Confining the equilibrium size of ¹B₃u in two electrons on four charges 3/4 (60° rhombus)

Two electrons move in the continuum around fixed point charges: X(1), X(2), X(3) and X(4) go round a rhombus of side R, whose angle at X(1) is 60°. In atomic units Ĥ = h₁ + h₂ + 1/r₁₂ + C/R, with h = −∇²/2 − (3/4)/r_X(1) − (3/4)/r_X(2) − (3/4)/r_X(3) − (3/4)/r_X(4). Here C/R is the centres' exact repulsion, so C is 5·(9/16)/1 + (9/16)/1.732 ≈ 3.137. The point group is D2h, with X(1) at (0.87, 0, 0)R, X(2) at (0, 0.50, 0)R, X(3) at (−0.87, 0, 0)R and X(4) at (0, −0.50, 0)R. E(R) is the lowest level in ¹B₃u (transforming like x). Where is its minimum, with the shape held fixed?

Bounds are rounded outwards (lower ones down, upper ones up), C is rounded down in the bound for small R, and each chord's constant term comes from its rounded slope. Gaps and percentages come from the printed numbers, and the gaps are rounded up.

At each size, h is replaced by certified lower bounds on its levels, and 1/r₁₂ by the smaller (Q r₁₂ Q)⁻¹ on a set Q of orbital pairs. That is Bazley's lower bound on E, and it also gives a ρ below the next level. A normalized ψ of K correlated Gaussians gives the upper bound λ, with residual r = (Ĥ − λ)ψ. For a shift c that makes Ĥ + c positive, (Ĥ − E)(Ĥ − ρ)/(Ĥ + c) ≥ 0. This weighted form of Temple's inequality puts E within the gap μ(ρ + c)/(ρ − λ) of λ, for a certified μ ≥ ⟨r|(Ĥ + c)⁻¹|r⟩, rounded up far enough to cover the rounding of λ. An uncertified scan with a small basis locates the well and guides the choice of sizes. At R = 3.97, where ρ = −0.363 and c = 2:

K | λ | weighted gap
8 | −0.6052 | 0.00949·1.637/0.2422 ≤ 0.0642
16 | −0.6088 | 0.00229·1.637/0.2458 ≤ 0.0153
32 | −0.60968 | 0.000383·1.637/0.24668 ≤ 0.00255
64 | −0.609820 | 5.42×10⁻⁵·1.637/0.246820 ≤ 0.000360
128 | −0.6098385 | 6.49×10⁻⁶·1.637/0.2468385 ≤ 0.0000431
256 | −0.60984058 | 8.42×10⁻⁷·1.637/0.24684058 ≤ 0.00000559

The well's lowest upper bound is U = −0.60984058, at R = 3.97. Other sizes, each with its own c, can do with fewer Gaussians where they lie well above that:

R | Bazley | ρ | K | λ | weighted gap | best lower bound L | seconds
1.5 | −0.2916 | 0.033 | 8 | −0.264 | 0.0153·3.242/0.297 ≤ 0.168 | −0.2916 | 17
2.8 | −0.5976 | −0.315 | 64 | −0.584540 | 5.17×10⁻⁵·1.815/0.269540 ≤ 0.000349 | −0.584889 | 25
3.5 | −0.6162 | −0.350 | 128 | −0.6071890 | 5.92×10⁻⁶·1.664/0.2571890 ≤ 0.0000384 | −0.6072274 | 46
3.79 | −0.6176 | −0.360 | 256 | −0.60950449 | 8.90×10⁻⁷·1.643/0.24950449 ≤ 0.00000587 | −0.60951036 | 140
3.9 | −0.6177 | −0.361 | 256 | −0.60979072 | 8.83×10⁻⁷·1.625/0.24879072 ≤ 0.00000577 | −0.60979649 | 140
3.94 | −0.6166 | −0.362 | 256 | −0.60983091 | 7.43×10⁻⁷·1.632/0.24783091 ≤ 0.00000490 | −0.60983581 | 140
3.97 | −0.6167 | −0.363 | 256 | −0.60984058 | 8.42×10⁻⁷·1.637/0.24684058 ≤ 0.00000559 | −0.60984617 | 150
4.005 | −0.6189 | −0.364 | 256 | −0.60983102 | 7.87×10⁻⁷·1.623/0.24583102 ≤ 0.00000520 | −0.60983622 | 140
4.04 | −0.6181 | −0.365 | 256 | −0.60980004 | 7.90×10⁻⁷·1.629/0.24480004 ≤ 0.00000526 | −0.60980530 | 150
4.14 | −0.6155 | −0.366 | 256 | −0.60960358 | 7.96×10⁻⁷·1.627/0.24360358 ≤ 0.00000532 | −0.60960890 | 150
4.4 | −0.6138 | −0.370 | 128 | −0.6084797 | 6.30×10⁻⁶·1.607/0.2384797 ≤ 0.0000425 | −0.6085222 | 46
5 | −0.6073 | −0.400 | 64 | −0.603836 | 4.87×10⁻⁵·1.603/0.203836 ≤ 0.000383 | −0.604219 | 21
6.5 | −0.5925 | −0.389 | 32 | −0.58948 | 0.000250·1.699/0.20048 ≤ 0.00212 | −0.59160 | 38
9.5 | −0.5741 | −0.408 | 8 | −0.5700 | 0.00416·1.832/0.1620 ≤ 0.0471 | −0.5741 | 15
15 | −0.5669 | −0.461 | 8 | −0.5640 | 0.00374·1.9/0.1030 ≤ 0.0690 | −0.5669 | 25

Scaling lengths by R turns R²Ĥ into a kinetic energy plus R times a fixed potential, so R²E is concave and lies above its chords. Between sizes a and b, R²(E − U) is therefore at least its own chord less |U|(R − a)(b − R). Give each size with L > U the reach w = R√((L − U)/|U|), rounded down. By Cauchy–Schwarz, E stays above U between two sizes whose reaches add up to more than the step between them:

R | L − U | w | w + next w, against the step
1.5 | 0.31824058 | 1.08 | 1.646 > 1.3
2.8 | 0.02495158 | 0.566 | 0.795 > 0.7
3.5 | 0.00261318 | 0.229 | 0.3171 > 0.29
3.79 | 0.00033022 | 0.0881 | 0.1212 > 0.11
3.9 | 0.00004409 | 0.0331 | 0.0441 > 0.04
3.94 | 0.00000477 | 0.011 | —
3.97 | −0.00000559 | no reach | —
4.005 | 0.00000436 | 0.0107 | 0.0414 > 0.035
4.04 | 0.00003528 | 0.0307 | 0.1113 > 0.1
4.14 | 0.00023168 | 0.0806 | 0.2846 > 0.26
4.4 | 0.00131838 | 0.204 | 0.684 > 0.6
5 | 0.00562158 | 0.48 | 1.6 > 1.5
6.5 | 0.01824058 | 1.12 | 3.41 > 3
9.5 | 0.03574058 | 2.29 | 6.27 > 5.5
15 | 0.04294058 | 3.98 | —

For small R, uniting the centres and dropping the electrons' repulsion (1s², charge 3) gives E ≥ −9 + 3.1372/R, which is at least 1.45 up to R = 0.3. Its reach there is 0.551, and 1.631 > 1.2 joins it to R = 1.5. Over R ≤ 15, then, E is lowest between R = 3.94 and 4.005 (±0.82%), which proves a local minimum. The chords there, rounded down to R²E ≥ 9.56037429 − 4.82924403R and 9.67835964 − 4.85896326R, keep E above −0.6098506 and −0.6098535, so that minimum is in [−0.6098535, −0.60984058]. Reaching R = 15 from there costs at least 0.04294058. The minimum is between 0.04734058 and 0.0473535 below separated centres with one 1s electron on a charge 3/4 and one 1s electron on another charge 3/4 (−9/32 − 9/32 = −0.5625), a depth known to ±0.014%. Other ways of breaking up, or of changing shape, may lie lower. Bazley's bounds alone first exceed U at R = 2.8 and 5, going outwards.